A two-dimensional donor in a disc with a magnetic field and a flux line: Temple and Lehmann bounds

In effective atomic units, H = ½(−i∇ + A)² − 2/r acts in the 2D continuum region r < 1.5, with ψ = 0 at r = 1.5. The vector potential A_φ = ½r + 0.5/r describes a uniform field B = 1 and a line of 0.5 flux quanta at the centre. States go as e^(imφ). The wave function is regular at r = 0. Enclose E, the second level with m = −1. Levels are counted within that sector.

Bounds, including intermediate ones, are rounded outwards (lower ones down, upper ones up). Gaps and percentages come from the printed numbers.

If E < ρ ≤ E₃, the third level, then (H − E)(H − ρ) ≥ 0. That gives Temple's E ≥ ⟨H⟩ − variance/(ρ − ⟨H⟩) whenever ⟨H⟩ < ρ. Here ½(m/r + A_φ)² = 0.125/r² − 0.25 + 0.125r², so the kinetic energy has angular momentum 1/2. The terms −0.25 + 0.125r² are at least −0.25. Removing the wall at r = 1.5 lowers every level, to the Coulomb level n = 1/2 + 5/2 = 3, so E₃ ≥ −2²/(2·3²) − 0.25 ≥ −0.4723. A share 0.32 of the kinetic energy holds −2/r above its level n = 1, −2/0.32. The other 0.68 sees the empty cavity, whose third level exceeds 19.73, so E₃ ≥ 0.68·19.73 − 2/0.32 − 0.25 ≥ 6.916. The tangent 2/r ≤ (1/8)/r² + 8 turns the empty cavity's Bessel order 1/2 into 0. That function's third positive zero exceeds 8.653, so E₃ ≥ 8.653²/4.5 − 8 − 0.25 ≥ 8.388. Rounding down, take ρ = 8.

Put r = 1.5x and write the radial function as r^(1/2) f(x). On 0 < x < 1,
  Hf = [−64x f″ − 128f′ − (384 + 72x − 81x³)f]/(288x).
The measure is x² dx, and f needs f(1) = 0. The first four basis functions are
  f₁ = 1 − x,  Hf₁ = −(8/9)/x + 13/12 + (1/4)x + (9/32)x² − (9/32)x³
  f₂ = x − x²,  Hf₂ = −(4/9)/x + (13/12)x + (1/4)x² + (9/32)x³ − (9/32)x⁴
  f₃ = x² − x³,  Hf₃ = −4/3 + (4/3)x + (13/12)x² + (1/4)x³ + (9/32)x⁴ − (9/32)x⁵
  f₄ = x³ − x⁴,  Hf₄ = −(8/3)x + (28/9)x² + (13/12)x³ + (1/4)x⁴ + (9/32)x⁵ − (9/32)x⁶
i, j | ⟨fᵢ, fⱼ⟩ | ⟨fᵢ, Hfⱼ⟩ | ⟨Hfᵢ, Hfⱼ⟩
1, 1 | 1/30 | −1291/30240 | 72031/331776
1, 2 | 1/60 | −479/48384 | 1204181/7741440
2, 2 | 1/105 | 743/120960 | 5095859/31933440
1, 3 | 1/105 | −17/13440 | 102833/912384
2, 3 | 1/168 | 79/8960 | 4051009/25546752
3, 3 | 1/252 | 79/7392 | 10769519/55351296
1, 4 | 1/168 | 341/241920 | 2593729/25546752
2, 4 | 1/252 | 2851/332640 | 45802987/276756480
3, 4 | 1/360 | 13723/1330560 | ≈0.219224398
4, 4 | 1/495 | 53077/5189184 | 15297287/59304960

The 2×2 secular equation 774144ε² − 2500224ε − 7027811 = 0 has roots −1.8036 and 5.0333 (rounded up), so E ≤ 5.0333. Lehmann's vector, which maximizes the Temple bound, is near
  f = f₁ − 5f₂ = 1 − 6x + 5x²,
  Hf = (4/3)/x + 13/12 − (31/6)x − (31/32)x² − (27/16)x³ + (45/32)x⁴,
with ⟨H⟩ = 4231/2112 ≈ 2.00 and variance 21.29. Subtracting 21.29/6 ≈ 3.55 gives E ≥ −1.55.
The 3×3 secular equation ε³ − 19.7449ε² + 34.4092ε + 142.346 ≈ 0 has roots −1.8902, 4.3589 and 17.277 (rounded up), so E ≤ 4.3589. Lehmann's vector is near
  f = 7f₁ − 22f₂ + 12f₃ = 7 − 29x + 34x² − 12x³,
  Hf = (32/9)/x − 101/12 − (73/12)x + (303/32)x² − (165/32)x³ + (153/16)x⁴ − (27/8)x⁵,
with ⟨H⟩ = 400085/91872 ≈ 4.355 and variance 4.141. Subtracting 4.141/3.645 ≈ 1.136 gives E ≥ 3.21.
The 4×4 secular equation ε⁴ − 56.2626ε³ + 730.374ε² − 1026.48ε − 4964.78 ≈ 0 has roots −1.8952, 4.3023, 16.148 and 37.708 (rounded up), so E ≤ 4.3023. Lehmann's vector is near
  f = 5f₁ − 11f₂ − 6f₃ + 9f₄ = 5 − 16x + 5x² + 15x³ − 9x⁴,
  Hf = (4/9)/x + 161/12 − (128/3)x + (645/32)x² + (15/4)x³ + (117/32)x⁴ + (135/32)x⁵ − (81/32)x⁶,
with ⟨H⟩ ≈ 4.335 and variance 0.5777. Subtracting 0.5777/3.665 ≈ 0.158 gives E ≥ 4.177.

More polynomials close the gap, which is given relative to Δ = E₃ − E ≈ 10.5:
functions | Ritz upper | Temple with Ritz's vector | Lehmann lower | gap/Δ | seconds
2 | 5.1 | −3.2 | −1.6 | 0.64 | 0.002
3 | 4.4 | 3.2 | 3.2 | 0.11 | 0.003
4 | 4.31 | 4.00 | 4.18 | 0.012 | 0.004
5 | 4.2933 | 4.2883 | 4.2911 | 2.1e-4 | 0.005
7 | 4.2931980 | 4.2931951 | 4.2931969 | 1.0e-7 | 0.009

The lower bound that each floor gives, with four functions (the last is min Hψ/ψ for a polynomial with two nodes):
floor | ρ | Lehmann
free atom | −0.4723 | no bound
shared kinetic energy | 6.916 | 4.124
inverse-square tangent | 8.388 | 4.198
local energy | 14.7 | 4.285
At ρ = 8, raising the lower bound from 4.18 to 4.2931969 closes 87% of the 4-function gap.

Local-energy bounds on the same level with ∂ψ/∂r = −σψ at r = 1.5:
σ | lower | upper
0 | 0.592 | 0.593
0.7 | 1.179 | 1.180
7 | 3.236 | 3.237
∞ (ψ = 0) | 4.293 | 4.294